14 + 2 unequal charges on the sphere S² with the Coulomb repulsion 1/r

16 classical particles lie on the unit sphere in ℝ³: 14 of kind A with charge q = 1 and 2 of kind B with charge q = 6. A pair at chord distance r has the energy qq′ times 1/r. Enclose the lowest total energy E₀.

Bounds are rounded outwards (lower ones down, upper ones up). Unless stated otherwise, gaps come from the printed bounds.

With t = x·y = 1 − r²/2, two unit charges have f(t) = 1/(2 − 2t)^(1/2). The zonal polynomials of S² are P₁ = t, P₂ = (3t² − 1)/2, P₃ = (5t³ − 3t)/2, P₄ = (35t⁴ − 30t² + 3)/8, … By the addition theorem, Σ_ij z_i z_j P_k(t_ij) ≥ 0 for any weights z.

First take z = q. Then any h = Σ c_k P_k ≤ f with c₁, c₂, … ≥ 0 gives E₀ ≥ [676c₀ − 86h(1)]/2, as Σq = 26 and Σq² = 86. That is the Delsarte–Yudin problem for M = 338/43 ≈ 7.86 equal particles. If their low multipoles vanished, a particle's partners would have Σ t^j = M⟨t^j⟩ − 1, with the uniform average ⟨t^j⟩, that is −1, 1.6202, −1, 0.5721, … The best h of degree m touches f at the nodes t of their Gauss or Radau rule, with weights w, and proves 43 Σ w f. The table uses the unrounded t and w.
m | t (w) | f(t) | lower bound
1 | −0.146 (6.86) | 0.6606 | 194.8
2 | −1 (1.56), 0.106 (5.3) | 0.5000, 0.7478 | 203.9
3 | −0.736 (2.62), 0.218 (4.24) | 0.5366, 0.7997 | 206.32

A single h touches f at the same t for all pairs, whatever their charges. Instead give pairs of the kinds a and b their own h_ab = c_ab + Σ G_k[a, b] P_k ≤ f. If the matrices G_k are positive semidefinite, each multipole term T_k = ½ Σ_ij q_i q_j G_k[a_i, a_j] P_k(t_ij) is nonnegative, and E is a constant plus Σ_pairs qq′(f − h_ab) + Σ T_k. A certificate of degree 4, checked in interval arithmetic, is
h_AA = 0.85057 + 0.5966 P₁ + 0.3761 P₂ + 0.2084 P₃ + 0.0783 P₄
h_AB = 0.79285 + 0.4294 P₁ + 0.1723 P₂ + 0.0413 P₃ − 0.0039 P₄
h_BB = 0.73809 + 0.3091 P₁ + 0.079 P₂ + 0.0082 P₃ + 0.0002 P₄
The G_k pass an exact positivity test, with determinants 2.5×10⁻⁵, 2.5×10⁻⁵, 3.2×10⁻⁶, 4.5×10⁻⁷. The constant is qq′c_ab for each pair, less ½q² Σ_k G_k[a, a] for each particle:
E₀ ≥ 91 × 0.85057 + 168 × 0.79285 + 36 × 0.73809 − 7 × 1.2594 − 36 × 0.3965 = 214.08211.

Semidefinite programs give the best certificates. The middle columns are the dual optimum's nearest shell with at least 0.05 partners, as t (partners), and are uncertified.
degree | A around A | A around B | B around B | lower bound | seconds
1 | 0.042 (13) | −0.176 (14) | −0.443 (1) | 196.5 | 0.08
2 | 0.369 (10.02) | 0.041 (10.91) | −0.42 (1) | 207.31 | 0.1
4 | 0.637 (5.66) | 0.176 (9.09) | −0.431 (0.73) | 214.10 | 0.2
5 | 0.683 (4.37) | 0.249 (8.44) | −0.84 (1) | 215.209 | 0.2
6 | 0.703 (3.88) | 0.276 (7.75) | −0.942 (0.74) | 215.5554 | 0.3
10 | 0.7 (3.88) | 0.296 (7.27) | −0.961 (0.5) | 215.6053 | 0.4
18 | 0.699 (3.89) | 0.299 (7.19) | −0.922 (0.21) | 215.6098 | 0.99

The best of 800 numerical descents (point group D7d) has its nearest pairs in these ranges (up to four in a row).
pairs | t (partners) | energy of all such pairs
A around A | 0.72 to 0.66 (4), 0.1 (2), −0.1 (2), −0.66 to −0.72 (4) | 74.20122
A around B | 0.31 (7), −0.31 (7) | 123.43799
B around B | −1 (1) | 18.00000
So 215.6098 ≤ E₀ ≤ 215.6393. Relative to the correlation energy (the 79.36 saved over random positions), the gap is 12% with a single h of degree 3, and with matrices 24% at degree 1, 10% at 2, 1.9% at 4, 0.54% at 5, 0.11% at 6, 0.043% at 10 and 0.037% at 18.

From unrounded values, the last gap comes from f − h on AA pairs (55%), T₁₀ (31%), f − h on AB pairs (5%), T₂ (4%) and other terms, each no larger (5% in all). In the degree-18 certificate, the top eigenvectors of G₁, G₂, …, times the charges, weight a B 4.12, 2.52, 0.93, −0.42, −1.13, −1.15 times as much as an A, against the charge ratio 6.